36 spin-polarized electrons in a three-dimensional parabolic dot

N = 36 spin-polarized electrons have H = Σ½(pᵢ² + rᵢ²) + ΣV(rᵢⱼ) on ℝ³, in oscillator units, with V = 0.5/r for each of 630 pair distances r. This is Hooke's atom with ω = 4 in atomic units. E is the ground-state energy.

Bounds are rounded outwards (lower ones down, upper ones up), and the constants in the Onsager bound in the safe direction. Gaps come from the printed numbers.

Filling shells gives 1 × 1.5 + 3 × 2.5 + 6 × 3.5 + 10 × 4.5 + 15 × 5.5 + 1 × 6.5 = 164 for V = 0, of which 162.5 is internal. Keeping fractions x of the internal kinetic energy and y of the trap leaves 162.5√(xy).

Tangent: convexity in r² gives 1/r ≥ 3/(2 × 3.5) − r²/(2 × 3.5³). Over 630 pairs that uses 36 × 0.5/3.5³ = 0.41983 of the trap, so E ≥ 1.5 + 162.5√0.58017 + 472.5/3.5, at least 260.27.

Pairs: give them 0.05 of the kinetic energy and 0.45 of the trap, as 0.1p²/36 + 0.45r²/72 + 0.5/r each. Its levels are certified to be at least 0.2270 in odd states. So E ≥ 1.5 + 162.5√(0.95 × 0.55) + 630 × 0.2270 ≥ 261.97. Giving them everything, as Hall and Post do, yields 223.51.

Onsager: centre a countercharge 36 on the centre of mass, ρ = 0, filling a ball of radius 3.35. Its potential is at least 54(1 − ρ²/33.6675)/3.35, and its self-energy is 777.6/3.35. Spreading each electron in a ball of radius 3.35/∛36 costs at most 0.9∛36/3.35. As field energy is positive, ΣV + 0.47879 × ½Σρᵢ² ≥ 0.5 × (348.179 − 31.936) up to rounding, so E ≥ 1.5 + 162.5√0.52121 + 158.121, at least 276.93.

From above, average the C(21, 1) determinants of least quanta at internal frequency Ω. By relative quanta q, with 1/r in units of √(Ω/2π):
q | pairs | ⟨1/r⟩ | product
1 | 25221/128 | 4/3 | 262.719
3 | 7635/32 | 1 | 238.594
5 | 9471/64 | 5/6 | 123.320
7 | 1443/32 | 35/48 | 32.881
9 | 165/128 | 21/32 | 0.846
The sum is 658.360, so the energy is 1.5 + 81.25(Ω + 1/Ω) + 131.324√Ω, and Ω = 0.72 gives E ≤ 284.28.

Relative to the shift 284.28 − 164, the gaps are 20% for the tangent, 19% for pairs and 6.1% for Onsager, so 276.93 ≤ E ≤ 284.28.

For other N:
N | free | tangent point | tangent bound | radius | Onsager | Ω | upper
18 | 66 | 3.05 | 92.42 | 2.95 | 95.70 | 0.79 | 98.67
35 | 157.5 | 3.45 | 249.02 | 3.35 | 264.72 | 0.72 | 271.75
37 | 170.5 | 3.5 | 271.63 | 3.4 | 289.32 | 0.71 | 296.96
72 | 414 | 4.1 | 754.15 | 3.95 | 823.97 | 0.64 | 842.05